An interlayer exciton above a metal gate in a magnetic field

The carriers' planes are d = 0.5 apart, and the nearer is 2 from the gate, so v = 1/√(r² + 0.25) − 1/√(r² + 20.25). In excitonic units the relative motion in the continuum plane has H = −½∇² + V, with V = −v + 0.005r² for equal masses and zero pseudomomentum in a field B = 0.2. Enclose E, the lowest level with angular momentum m = 0.

Bounds are rounded outwards (lower ones down, upper ones up), and coefficients so as to raise the parabola. Gaps and percentages come from the printed numbers.

Near 0, v ≈ 16/9, and far out v ≈ 10/r³. Since V ≥ −1/r, the Coulomb level with no nodes, n = 1/2, gives E ≥ −1²/(2·0.5²) = −2. V is concave in r², so it lies below the parabola −0.875 + 0.2277r² that touches at r = 1.2. Its frequency is ω = √0.4554, so E ≤ −0.875 + ω ≤ −0.2.

The positive function ψ = (r + 0.53)^(0.636) exp(−1.21r) has
  Hψ/ψ = V − 0.73205 + 0.005/r + 1.36956/(r + 0.53) + 0.115752/(r + 0.53)².
Interval arithmetic shows that this exceeds −0.482 everywhere, so by Barta's theorem E does too.
Some values, each from the unrounded v:
r | r·v | V | parabola | Hψ/ψ
0.03 | 0.0532 | −1.77 | −0.875 | 0.475
0.1 | 0.174 | −1.74 | −0.873 | 0.0446
0.3 | 0.448 | −1.49 | −0.855 | −0.390
0.6 | 0.636 | −1.06 | −0.793 | −0.479
0.9 | 0.678 | −0.749 | −0.691 | −0.461
1 | 0.677 | −0.672 | −0.647 | −0.455
2 | 0.564 | −0.262 | 0.0358 | −0.432
3 | 0.432 | −0.0989 | 1.17 | −0.432
6 | 0.197 | 0.147 | 7.32 | −0.372

Temple's E ≥ ⟨H⟩ − variance/(ρ − ⟨H⟩) needs a floor ρ under all but one level of m = 0. Counting nodes in a staircase below V gives ρ = 0.123. The trial φ = (1 + 1.3r)exp(−1.3r) has Hφ = (1.69 − 1.0985r)exp(−1.3r) + Vφ, so ⟨H⟩ ≈ 0.2817 − 0.7236 + 0.0099 = −0.4320, the first term being kinetic, with variance 0.00181. Subtracting 0.00181/0.555 gives E ≥ −0.4353.

Lehmann's and Ritz's bounds from (1 + αr)exp(−αr), with a geometric sequence of α chosen afresh in each row. The moments (uncertified) are Ritz's, and the variance is that of the mixture with the highest Temple bound. Gaps are relative to the last ⟨v⟩.
functions | first α | ratio | ⟨r⟩ | ⟨v⟩ | variance | lower | upper | gap/⟨v⟩ | seconds, given the α
1 | 1.3 | – | 1.20 | 0.724 | 0.0018 | −0.4353 | −0.4320 | 0.0044 | 0.02
2 | 1.4 | 3 | 1.12 | 0.759 | 6.8e-4 | −0.4332 | −0.4319 | 0.0018 | 0.02
3 | 1.2 | 1.5 | 1.17 | 0.742 | 4.2e-4 | −0.43331 | −0.43267 | 8.6e-4 | 0.02
5 | 0.9 | 1.5 | 1.16 | 0.742 | 7.5e-5 | −0.432711 | −0.432699 | 1.6e-5 | 0.03
8 | 1 | 1.3 | 1.16 | 0.742 | 2.6e-7 | −0.43270456 | −0.43270433 | 3.1e-7 | 0.04

So −0.43270456 ≤ E ≤ −0.43270433. Half of the variance comes from r < 0.45 with one function, and from r < 2.5 with 8. Relative to ⟨v⟩, the earlier lower bounds fall short of the best upper one by 211% (Coulomb) and 6.6% (Barta).

Some low levels:
m, level | parabola | lower | upper
0, 1 | −0.2 | −0.43271 | −0.43270
1, 1 | 0.1172 | 0.04023 | 0.04024
0, 2 | 0.2547 | 0.12870 | 0.12872
2, 1 | 0.2547 | 0.22695 | 0.22697
1, 2 | 0.3696 | 0.28953 | 0.28956
0, 3 | 0.4776 | 0.37032 | 0.37037
So 2p lies at least 0.0884 below 2s.